Two-sided bounds on the π ionization energies of 2-nitroaniline

2-Nitroaniline, C₆H₆N₂O₂, has the SMILES Nc1ccccc1[N+](=O)[O-], whose order numbers its heavy atoms. It is held planar, with these (y, z) in Å: N1 (2.11, −0.62), C2 (0.89, −0.03), C3 (0.80, 1.39), C4 (−0.42, 2.03), C5 (−1.63, 1.31), C6 (−1.57, −0.07), C7 (−0.34, −0.75), N8 (−0.38, −2.20), O9 (−1.48, −2.76), O10 (0.69, −2.83), H on N1 (2.17, −1.63), H on N1 (2.95, −0.05). The other hydrogens lie on the outer bisectors, with C–H = 1.09 Å. Ĥ is the Coulomb Hamiltonian of 8 of its 12 valence π electrons (64 electrons in all are frozen) in 8 orbitals: π₃² π₄² π₅² π₆² of Hartree–Fock (RHF) in 6-31G, and the 4 virtual π combinations closest to the STO-3G space. Its rounded integrals define a finite-basis problem, not the continuum one. Energies are in eV, with totals counted from E(RHF) = −488.988 Eh. The Fock levels are π₃ −12.90 (36% on N1), π₄ −12.00 (48% on O10), π₅ −10.34 (30% on C7), π₆ −8.60 (27% on C5), π₇ 2.47 (32% on N8), π₈ 5.90 (30% on C6), π₉ 6.17 (27% on C4) and π₁₀ 11.66. Percentages are uncertified weights of orbitals on atoms and, below, of vectors in excitations i → a of the RHF determinant (only the largest are listed).

ψ is the lowest of 1764 ¹A′ states (in Cs). Bound the vertical ionization energies I₁ ≤ I₂ ≤ …, counted within each symmetry, to ²A″ states of C₆H₆N₂O₂⁺ in the same orbitals, with trial spaces of up to n + 1 holes and n particles (1h, 2h1p, …) and sharp floors under higher levels. Bounds are rounded outwards. Widths are taken from the printed bounds; other table entries, intermediate steps and diagnostics use unrounded values.

As exceptions, the intervals for I + ε and comparisons between bounds come from the printed numbers. In the tables, the Ritz value θ₁ is an upper bound, and so is rounded up.

A converged Temple bound fixes ψ's energy at −2.1477. Counted from there, Ritz values θ_j are upper bounds on I_j. Let W be the Gram matrix of their residuals, with W₁₁ = σ₁². Let β_m be level m + 1, rounded down after an untimed diagonalization and proved by a Cholesky factorization, so that I_(m+1) ≥ β_m. If θ_m < β_m, the eigenvalues of the m×m matrix θ_j δ_jk − W_jk/√((β_m − θ_j)(β_m − θ_k)) are lower bounds on I₁ to I_m (Lehmann; Temple for m = 1).

²A″ has 2352 states, beginning with 84% π₆ hole, 83% π₅ hole, 47% π₄ hole and 66% π₃ hole, and β₁ = 10.00, β₂ = 10.53 and β₃ = 11.78. The bare π₆ hole has θ = 8.598 + 2.148, and 22% of its variance is from 2h1p terms; its largest part is 20% π₄² π₆ → π₇². At 4h3p, θ₁ = 8.342, θ₂ = 10.075, W₁₁ = 3.005, W₂₂ = 2.651 and |W₁₂| = 0.1951. Temple gives I₁ ≥ 8.342 − 3.005/(10.00 − 8.342) ≈ 6.52. For m = 2 the diagonal is 8.342 − 3.005/2.188 = 6.97 and 10.075 − 2.651/0.455 = 4.25, and the coupling 0.1951/√(2.188×0.455) = 0.196, so I₁ ≥ 4.23 and I₂ ≥ 6.98.
space | size | ms | θ₁ | σ₁ | I₁ ≥ (m = 1) | I₁ ≥ (m = 2) | I₁ ≥ (m = 3) | I₂ without β₁ | I₃ without β₂
1h | 4 | 10 | 10.75 | 6.50 | – | – | – | ≤ 12.49 | ≤ 14.16
2h1p | 68 | 7 | 10.03 | 5.88 | – | – | – | ≤ 11.71 | ≤ 12.05
3h2p | 412 | 14 | 8.46 | 2.49 | 4.44 | −6.17 | −1.93 | [6.52, 10.19] | [6.73, 10.97]
4h3p | 1176 | 160 | 8.35 | 1.73 | 6.52 | 4.23 | 7.46 | [8.50, 10.08] | [8.89, 10.59]
5h4p | 1940 | 640 | 8.269 | 0.438 | 8.158 | 8.183 | 8.214 | [9.931, 10.010] | [10.32, 10.55]
6h5p | 2284 | 1100 | 8.266 | 0.201 | 8.242 | 8.248 | 8.254 | [9.993, 10.008] | [10.522, 10.536]
At 4h3p, m = 3 is 2.1 times as tight as Temple. At 3h2p, m = 2 is 3.6 times looser than Temple.

The best bounds, including those from β, compare with Koopmans' theorem (ε is the Fock level, as rounded) as follows, for the distinct tabulated levels enclosed to within 2 eV:
state | largest part | I | width/I | Koopmans' −ε | I + ε
1 ²A″ | 84% π₆ hole | [8.254, 8.266] | 0.15% | 8.60 | [−0.346, −0.334]
2 ²A″ | 83% π₅ hole | [10.00, 10.008] | 0.080% | 10.34 | [−0.340, −0.332]
3 ²A″ | 47% π₄ hole | [10.53, 10.536] | 0.057% | – | –